Exactly solvable pieces for the spin-1/2 Heisenberg model on a modulated triangular lattice, J = (1/2, 1, 3/4)

Spins 1/2 sit on an infinite triangular lattice with a periodic pattern of couplings. Its 2D cell has four sites (A1 to A3, B), and B(1,−1) is B shifted by (1,−1) cells. Each cell's twelve bonds form three symmetry classes:
class 1, J₁ = 1/2: A1–B, A2–B(1,−1), A3–B (making three-arm stars)
class 2, J₂ = 1: A1–A2, A1–A2(0,1), A1–A3(1,0), A1–A3(0,1), A2–A3, A2–A3(1,0) (making a connected net)
class 3, J₃ = 3/4: A1–B(1,0), A2–B, A3–B(0,−1) (making three-arm stars)
H = Σ J Sᵢ·Sⱼ counts each bond once, with ħ = 1. Bound the ground-state energy per site, e.

Decimal bounds are rounded outwards (lower ones down, upper ones up). Gaps and percentages come from the printed numbers.

Let cₖ be the mean of ⟨S·S⟩ over class k. The classes have 3/4, 3/2 and 3/4 bonds per site, so e = (3/8)c₁ + (3/2)c₂ + (9/16)c₃. An operator inequality on a small piece, averaged over its symmetry copies, constrains c₁, c₂ and c₃ in any state. Minimizing e under such constraints gives a lower bound. A piece's sites are numbered as listed, and a sum of spins shares its letter with its quantum number.

Single bonds allow −3/4 ≤ c₁, c₂, c₃ ≤ 1/4, so e ≥ −117/64, with the optimum c = (−3/4, −3/4, −3/4).

Stars.
(a) On the five-arm star {A1, A2, A2(0,1), A3(1,0), A3(0,1), B(1,0)}, K = S₂+…+S₆ and T = S₁+K give S₁·K = (1/2)T(T+1) − (1/2)K(K+1) − 3/8, with minimum −7/4 at (K, T) = (5/2, 2) (next −5/4 at (3/2, 1), then −3/4 at (1/2, 0)). Its bonds 1–2, 1–3, 1–4, 1–5 (class 2) and 1–6 (class 3) give 4c₂ + c₃ ≥ −7/4, which the last optimum's −15/4 violates.
(b) On the six-arm star {B, A1, A2, A3, A1(−1,0), A3(0,1), A2(−1,1)}, K = S₂+…+S₇ and T = S₁+K give S₁·K = (1/2)T(T+1) − (1/2)K(K+1) − 3/8, with minimum −2 at (K, T) = (3, 5/2) (next −3/2 at (2, 3/2), then −1 at (1, 1/2)). Its bonds 1–2, 1–4, 1–7 (class 1) and 1–3, 1–5, 1–6 (class 3) give 3c₁ + 3c₃ ≥ −2, which the last optimum's −9/2 violates.
(c) The six-arm star {A1, A2, B, A2(0,1), A3(1,0), A3(0,1), B(1,0)} has the levels of (b). Its bonds 1–3 (class 1), 1–2, 1–4, 1–5, 1–6 (class 2) and 1–7 (class 3) give c₁ + 4c₂ + c₃ ≥ −2, which the last optimum's −9/2 violates.
By (a), (b) and (c), e = (3/16)(4c₂ + c₃) + (1/16)(3c₁ + 3c₃) + (3/16)(c₁ + 4c₂ + c₃) ≥ −21/64 − 1/8 − 3/8 = −53/64, now at c = (−1/4, −1/3, −5/12).

Simplices.
(d) On the triangle {A1, A2, B}, T = S₁+S₂+S₃ gives S₁·S₂ + S₁·S₃ + S₂·S₃ = (1/2)T(T+1) − 9/8, with minimum −3/4 at T = 1/2 (next 3/4 at 3/2). Its bonds 1–3 (class 1), 1–2 (class 2) and 2–3 (class 3) give c₁ + c₂ + c₃ ≥ −3/4, which the last optimum's −1 violates.
(e) The triangle {A1, A2, A3(1,0)} has the levels of (d). Its three bonds of class 2 give 3c₂ ≥ −3/4, which the last optimum's −1 violates.
The new optimum also rests on a piece of an earlier kind.
(f) On the three-arm star {B, A2, A1(−1,0), A3(0,1)}, K = S₂+S₃+S₄ and T = S₁+K give S₁·K = (1/2)T(T+1) − (1/2)K(K+1) − 3/8, with minimum −5/4 at (K, T) = (3/2, 1) (next −3/4 at (1/2, 0), then 1/4 at (1/2, 1)). Its three bonds of class 3 give 3c₃ ≥ −5/4, which the last optimum's −5/4 just meets.
By (f), (d) and (e), e = (1/16)(3c₃) + (3/8)(c₁ + c₂ + c₃) + (3/8)(3c₂) ≥ −5/64 − 9/32 − 9/32 = −41/64, now at c = (−1/12, −1/4, −5/12).

Complete multipartite pieces gain nothing, as c = (−1/12, −1/4, −5/12) still satisfies all 3 inequalities kept for these pieces, which aren't listed here.

Pieces with weighted inner bonds.
(g) On the 6-site piece {A1, B(1,0), A2, A3(1,0), A2(0,1), A3(0,1)}, K = S₃+S₄, L = S₅+S₆, M = S₂+K+L and T = S₁+M give 2S₁·M + S₅·S₆ + S₃·S₄ = T(T+1) − M(M+1) + (1/2)L(L+1) + (1/2)K(K+1) − 9/4, with minimum −3 at (K, L, M, T) = (0, 0, 1/2, 0), (0, 1, 3/2, 1) and (1, 1, 5/2, 2) (next −2 at (0, 1, 1/2, 0) and (1, 1, 3/2, 1)), up to swapping like groups of sites. Its bonds 1–3, 1–4, 1–5, 1–6, 3–4, 5–6 (class 2) and 1–2 (class 3), counted with their weights, give 10c₂ + 2c₃ ≥ −3, which the last optimum's −10/3 violates.
(h) On the three-triangle windmill {B, A1, A3(0,1), A2, A3, A1(−1,0), A2(−1,1)}, K = S₂+S₃, L = S₄+S₅, M = S₆+S₇, N = K+L+M and T = S₁+N give 2S₁·N + S₆·S₇ + S₄·S₅ + S₂·S₃ = T(T+1) − N(N+1) + (1/2)M(M+1) + (1/2)L(L+1) + (1/2)K(K+1) − 3, with minimum −13/4 at (K, L, M, N, T) = (0, 0, 1, 1, 1/2), (0, 1, 1, 2, 3/2) and (1, 1, 1, 3, 5/2) (next −9/4), up to swapping like groups of sites. Its bonds 1–2, 1–5, 1–7 (class 1), 2–3, 4–5, 6–7 (class 2) and 1–3, 1–4, 1–6 (class 3), counted with their weights, give 6c₁ + 3c₂ + 6c₃ ≥ −13/4, which the last optimum's −15/4 violates.
By (e), (g) and (h), e = (1/8)(3c₂) + (3/32)(10c₂ + 2c₃) + (1/16)(6c₁ + 3c₂ + 6c₃) ≥ −3/32 − 9/32 − 13/64 = −37/64, now at c = (−1/6, −1/4, −1/4).

Trial states give upper bounds.
Point the spins in a plane, with A1 at 0°, A2 at 120°, A3 at 0°, B at 255°, and turn them by 240° and 120° per cell along the two axes. Then c₁ = (1/4)cos 105°, c₂ = (1/4)cos 120° and c₃ = (1/4)cos 135°, so e ≤ −0.3112.
Put A3 and B down and A1 and A2 up, reversing with each step along the second axis. Then 1 of 3, 4 of 6 and 3 of 3 bonds are antiparallel, so c = (1/12, −1/12, −1/4) and e ≤ −15/64 < −0.2343.
On each antiparallel bond of class 2 or 3, with i up and j down, now apply exp(−2iθ SˣᵢSʸⱼ), and write s = sin θ, u = cos θ. These gates commute, and a partner of spin S shortens a site's mean spin by u^(2S). Summing 2S over a site's partners gives m = 3 (A1, B) and 4 (A2, A3). With g = uᵐ⁻¹, a gated bond's ⟨S·S⟩ is multiplied by gᵢgⱼ + s(gᵢ + gⱼ), and any other's by u^(2S) for each partner that its ends don't share:
  c₁ = (1/6)u³ − (1/12)u⁶
  c₂ = −(1/12)u⁶ − (1/12)su² − (1/4)su³
  c₃ = −(1/12)u⁴ − (1/6)u⁵ − (1/3)su² − (1/6)su³
At s = 0.37, c ≈ (0.0801, −0.1544, −0.3333) and e ≤ −0.3890.
Or isolate the bond {A1, A2} and the bond {A3, B(0,−1)}, repeated in every cell. Rotation-averaged ground states make all other bonds vanish. So e ≤ (−3/4 − 9/16)/4 = −21/64 < −0.3281.

Each row keeps the pieces above it, except in the last column. Gaps run from the exact fractions above to the −0.3890 of the gated state, relative to its magnitude.
pieces added | inequalities kept for these pieces (the strongest for each left side) | e ≥ | gap | e ≥ from these and single bonds
single bonds | 6 | −1.8282 | 370% | −1.8282
stars | 19 | −0.8282 | 113% | −0.8282
simplices | 2 | −0.6407 | 65% | −0.7032
complete multipartite pieces | 3 | −0.6407 | 65% | −1.3594
pieces with weighted inner bonds | 103 | −0.5782 | 49% | −0.5782
The last column also rests on:
  c₁ + 2c₂ + c₃ ≥ −2, from equal weights on the square {A1, A2, B, A3(1,0)} (opposite corners first)
  2c₂ + 2c₃ ≥ −2, from equal weights on the square {A1, B, A2, A3(0,1)} (opposite corners first)
  6c₂ ≥ −3/2, from weights 1 (1–2, 1–3, 1–4, 1–5, 2–3, 4–5) on the bow tie {A1, A2, A3(1,0), A2(0,1), A3(0,1)}
  for simplices, e = (3/16)(−c₁) + (9/16)(c₁ + c₂ + c₃) + (5/16)(3c₂) ≥ −3/64 − 27/64 − 15/64 = −45/64
  for complete multipartite pieces, e = (9/16)c₂ + (3/8)(c₁ + 2c₂ + c₃) + (3/32)(2c₂ + 2c₃) ≥ −27/64 − 3/4 − 3/16 = −87/64
  for pieces with weighted inner bonds, e = (1/16)(6c₂) + (3/32)(10c₂ + 2c₃) + (1/16)(6c₁ + 3c₂ + 6c₃) ≥ −3/32 − 9/32 − 13/64 = −37/64
Of the inequalities kept in all rows together, 116 aren't printed above, as no bound in the table needs them.

So −0.5782 ≤ e ≤ −0.3890. The gated state leaves slack 0.2868 in (e), 0.7894 in (g) and 1.2676 in (h). Multiplied by 1/8, 3/32 and 1/16, that is 19%, 39% and 42% of the gap of 0.1892. With e ≤ −0.3890, single bonds and the lettered inequalities force c₁ ≥ −0.703; −0.250 ≤ c₂ ≤ −0.082; c₃ ≥ −0.417.

Varying J₃ alone also uses:
  3c₁ ≥ −5/4, from equal weights on the three-arm star {B, A1, A3, A2(−1,1)}
  9c₁ + 2c₂ + 3c₃ ≥ −4, from weights 3 (1–2, 1–3, 1–4, 1–5) and 1 (3–4, 3–5) on the 5-site piece {B, A2(−1,1), A2, A1, A3}
  3c₁ + 2c₂ + 9c₃ ≥ −4, from weights 3 (1–2, 1–3, 1–4, 1–5) and 1 (3–4, 3–5) on the 5-site piece {B, A1(−1,0), A1, A2, A3(0,1)}
  2c₁ + 10c₂ ≥ −3, from weights 2 (1–2, 1–3, 1–4, 1–5, 1–6) and 1 (3–4, 5–6) on the 6-site piece {A1, B, A2, A3(1,0), A2(0,1), A3(0,1)}
The bound is then a broken line:
J₃ | optimal c | e ≥
0 to 3/86 | (−5/12, −13/60, 11/180) | −77/160 + (11/240)J₃
3/86 to 1/9 | (−89/236, −53/236, −37/708) | −903/1888 − (37/944)J₃
1/9 to 1/2 | (−1/4, −1/4, −1/6) | −15/32 − (1/8)J₃
1/2 to 17/20 | (−1/6, −1/4, −1/4) | −7/16 − (3/16)J₃
17/20 to 11/6 | (−37/708, −53/236, −89/236) | −673/1888 − (267/944)J₃
11/6 to 2 | (11/180, −13/60, −5/12) | −29/96 − (5/16)J₃